Glauber dynamics of the Ising model with mixed couplings on the anisotropic honeycomb lattice

Every site of the anisotropic honeycomb lattice (each site has 2 zigzag bonds and 1 vertical bond) has a spin + or −. A configuration's weight has a factor 2 per zigzag bond with equal spins and 3/4 per vertical bond with equal spins. At rate 1 each site is redrawn given the rest. Bound the generator's least nonzero decay rate Δ, for all large periodic systems whose sides are multiples of 6 cells.

All bounds and ranges are rounded outwards (lower limits down, upper ones up). The percentage width comes from the printed bounds.

Dobrushin's bound. A one-site difference between two coupled copies heals at rate 1. It spreads to a neighbour no faster than its influence, the total variation by which it changes that neighbour's law. So Δ ≥ 1 − Σ influence. Throughout, outside neighbours are treated as independent, even if shared or adjacent, which only adds cases. A site's law, as one neighbour (the partner) changes, with one row for each value of its odds:
other neighbours | odds +:− without the partner | P(+) if the partner is +, − | influence
zigzag bond:
zigzag +, vertical + | 3:2 | 3/4, 3/7 | 9/28
zigzag +, vertical − | 8:3 | 16/19, 4/7 | 36/133
zigzag −, vertical + | 3:8 | 3/7, 3/19 | 36/133
zigzag −, vertical − | 2:3 | 4/7, 1/4 | 9/28
vertical bond:
zigzag ++ | 4:1 | 3/4, 16/19 | 7/76
zigzag +− | 1:1 | 3/7, 4/7 | 1/7
zigzag −− | 1:4 | 3/19, 1/4 | 7/76
Here 1 − (2·9/28 + 1·1/7) gives Δ ≥ 3/14.

Pairs. Minus the generator is a sum H of projectors hₓ = 1 − (conditional average over site x), which commute unless adjacent, so H² ≥ H + Σ{h,h′} over bonds. Also {h,h′} ≥ −c(h + h′), with c the two sites' maximal correlation given the rest. The largest distinct values:
bond | their odds without each other | joint weights | c²
zigzag | 3:2, 3:2 | [[9,3], [3,4]] | 27²/(12·7·12·7) = 81/784
vertical | 1:1, 1:1 | [[3,4], [4,3]] | 7²/(7·7·7·7) = 1/49
So the largest c on each bond equals the largest influence, and this gains nothing on Dobrushin.

The coefficient of h may depend on the other sites, which h leaves alone. An exact check shows {h,h′} + ah + a′h′ ≥ 0 with these a, listed by the site's odds without its partner, for partner +, −:
zigzag bond: 3:2 → 0.33, 0.33; 8:3 → 0.3, 0.27; 3:8 → 0.27, 0.3; 2:3 → 0.33, 0.33
vertical bond: 4:1 → 0.09, 0.13; 1:1 → 0.15, 0.15; 1:4 → 0.13, 0.09
Over its bonds, a site's a add up to 2·0.33 + 0.09 = 0.75 amid zigzag ++, vertical +; 2·0.3 + 0.13 = 0.73 amid zigzag ++, vertical −; 0.33 + 0.27 + 0.15 = 0.75 amid zigzag +−, vertical +; 0.27 + 0.33 + 0.15 = 0.75 amid zigzag +−, vertical −; 2·0.3 + 0.13 = 0.73 amid zigzag −−, vertical +; 2·0.33 + 0.09 = 0.75 amid zigzag −−, vertical −. The largest possible sum is 0.75, so Δ ≥ 0.25.

Clusters. A semidefinite program shares the products in H² among the bonds and the connected sets of k sites, so that each set's Σb{h,h′} + Σah is ≥ 0 for every boundary. Then Δ ≥ 1 − Σa, summed over the sets that contain a site.
k | shapes | boundary cases | Δ ≥ (each a constant) | Δ ≥ (each a depends on the neighbours) | unknowns in the latter | seconds
2 | 2 | 16 | 0.214 | 0.272 | 14 | 0.02
3 | 2 | 60 | 0.253 | 0.284 | 55 | 0.09
4 | 5 | 187 | 0.275 | 0.288 | 132 | 1
5 | 8 | 698 | 0.281 | 0.290 | 345 | 38
Without the positive products of non-neighbours, k = 5 gives 0.285.

Upper bound. Δ ≤ ⟨H²⟩/⟨H⟩ for any test function. Take Σεₓuₓ, with u = 1, −1 on +, − and ε changing sign across vertical bonds only. With dₓ = hₓuₓ, the ratio is 1 + 2Σ_bonds Re(ε*ε′)⟨dd′⟩/Σ_sites |ε|²⟨d²⟩. Each average lies between its extremes over all boundary conditions of a surrounding patch:
patch | ⟨d²⟩ | ⟨dd′⟩ zigzag | ⟨dd′⟩ vertical | Δ ≤
6 sites (0.01 s) | 0.741 to 0.814 | −0.244 to −0.213 | 0.0806 to 0.0987 | 0.378
10 sites (0.02 s) | 0.767 to 0.796 | −0.238 to −0.222 | 0.0858 to 0.0938 | 0.335
14 sites (0.03 s) | 0.777 to 0.789 | −0.234 to −0.228 | 0.0879 to 0.0919 | 0.311
20 sites (0.5 s) | 0.782 to 0.787 | −0.233 to −0.23 | 0.0892 to 0.0906 | 0.303
Per cell, the last is 1 + (−4·0.23 − 2·0.0892)/(2·0.787). So 0.290 ≤ Δ ≤ 0.303, a width of 4.3% of the upper bound.